A wire network of six cells at flux 1/4 per square

· · · 1 ·
· 2 2 3 ·
4 3 3 3 5
3 3 3 · ·
6 3 3 · ·

Equal digits mark the unit squares of one cell, and thin wires follow the cells' outlines. With f = 1/4 flux quanta per square, bound the lowest eigenvalue λ of (−i d/ds − a)², where a is the vector potential along a wire and junctions are Kirchhoff. In a superconductor, λ sets the Little–Parks shift of Tc.

Bounds are rounded outwards (lower ones down, upper ones up). Percentages come from the printed bounds.

From the picture's lower left corner, the junctions are at A(3, 4), B(4, 4), C(1, 3), D(4, 3), E(0, 2), F(4, 2), G(0, 1), H(1, 0). A ring of length P whose flux is δ from an integer costs at least (2πδ/P)². Share out each wire's kinetic energy among rings:

cells enclosed | wires | P | flux | level | share | share×level ≥
1 | AB AB′ | 4 | 1/4 | π²/64 | 1/4 | 0.0385
2 | AC AC′ | 6 | 1/2 | π²/36 | 1/4 | 0.0685
4 | CE CE′ | 4 | 1/4 | π²/64 | 1/4 | 0.0385
5 | DF DF′ | 4 | 1/4 | π²/64 | 1/4 | 0.0385
6 | GH GH′ | 4 | 1/4 | π²/64 | 1/4 | 0.0385
3, 4 | AB AC BD CE′ DF EG FH GH | 16 | 5/2 | π²/256 | 3/4 | 0.0289
1, 2, 3, 5, 6 | AB′ AC′ BD CE DF′ EG FH GH′ | 20 | 7/2 | π²/400 | 1/4 | 0.0061

No wire's shares may exceed 1 in all, and each wire collects share×level from every ring through it. The phase θ is for later.

wire | cells beside it | ℓ | θ = 2πf∫x dy | share used | cost per probability
AB | 1, 3 | 1 | 0 | 1 | 0.0385 + 0.0289 = 0.0674
AB′ | 1 | 3 | −π/2 | 1/2 | 0.0385 + 0.0061 = 0.0446
AC | 2, 3 | 3 | −3π/2 | 1 | 0.0685 + 0.0289 = 0.0974
AC′ | 2 | 3 | −π/2 | 1/2 | 0.0685 + 0.0061 = 0.0746
BD | 3 | 1 | −2π | 1 | 0.0289 + 0.0061 = 0.0350
CE | 3, 4 | 2 | −π/2 | 1/2 | 0.0385 + 0.0061 = 0.0446
CE′ | 4 | 2 | 0 | 1 | 0.0385 + 0.0289 = 0.0674
DF | 3, 5 | 1 | −2π | 1 | 0.0385 + 0.0289 = 0.0674
DF′ | 5 | 3 | −5π/2 | 1/2 | 0.0385 + 0.0061 = 0.0446
EG | 3 | 1 | 0 | 1 | 0.0289 + 0.0061 = 0.0350
FH | 3 | 5 | −3π | 1 | 0.0289 + 0.0061 = 0.0350
GH | 3, 6 | 2 | −π/2 | 1 | 0.0385 + 0.0289 = 0.0674
GH′ | 6 | 2 | 0 | 1/2 | 0.0385 + 0.0061 = 0.0446

The cheapest wire bounds the whole, so λ ≥ 0.0350, set by BD, EG and FH. From above, London's trial state has constant modulus. If its phase winds (0, 0, 3, 0, 0, 0) times around the cells, its loop currents 2πj obey Kirchhoff's equations, with lengths as resistances and winding − flux as the source:

4j₁ − j₃ = −1/4
6j₂ − 3j₃ = −1/2
−j₁ − 3j₂ + 16j₃ − 2j₄ − j₅ − 2j₆ = 3 − 9/4
−2j₃ + 4j₄ = −1/4
−j₃ + 4j₅ = −1/4
−2j₃ + 4j₆ = −1/4

Thus j = (−23, −30, 4, −22, −23, −22)/384, and Σj×(right side) = 27/256. Times 4π², over the total length 29, this gives λ ≤ 0.1436. The windings (0, 1, 2, 0, 0, 0) give the next-lowest value, 0.1578.

Solving on each wire gives an exact count. The levels below k² number Σ⌊kℓ/π⌋ plus the negative pivots of the Hermitian matrix with diagonal Σ cot kℓ and off-diagonals −Σexp(iθ)/sin kℓ.

Here every kℓ is below π, so only the pivots count.

k | pivots, A to H | count
0.3225 | 5.06, 4.41, 4.04, 4.42, 4.28, 1.05, 3.32, 0.0014 | 0
0.3226 | 5.06, 4.41, 4.03, 4.42, 4.28, 1.05, 3.32, −0.0019 | 1

The count gives 0.104006 ≤ λ ≤ 0.104071. The rings reach 34% of that upper bound, and London's exceeds it by 38%.

The three methods at this and other fields:

flux f | rings' bound, best shares | λ | London's bound | windings
1/16 | 0.00913 | 0.0177 to 0.0178 | 0.0179 | (0, 0, 1, 0, 0, 0)
1/8 | 0.0316 | 0.0539 to 0.0540 | 0.0572 | (0, 0, 1, 0, 0, 0)
3/16 | 0.0258 | 0.0692 to 0.0693 | 0.0826 | (0, 0, 2, 0, 0, 0)
1/4 | 0.0357 | 0.104006 to 0.104071 | 0.144 | (0, 0, 3, 0, 0, 0)
3/8 | 0.0356 | 0.158 to 0.159 | 0.210 | (0, 1, 4, 0, 0, 0)
1/2 | 0.0190 | 0.181 to 0.182 | 0.341 | (0, 1, 4, 1, 1, 1)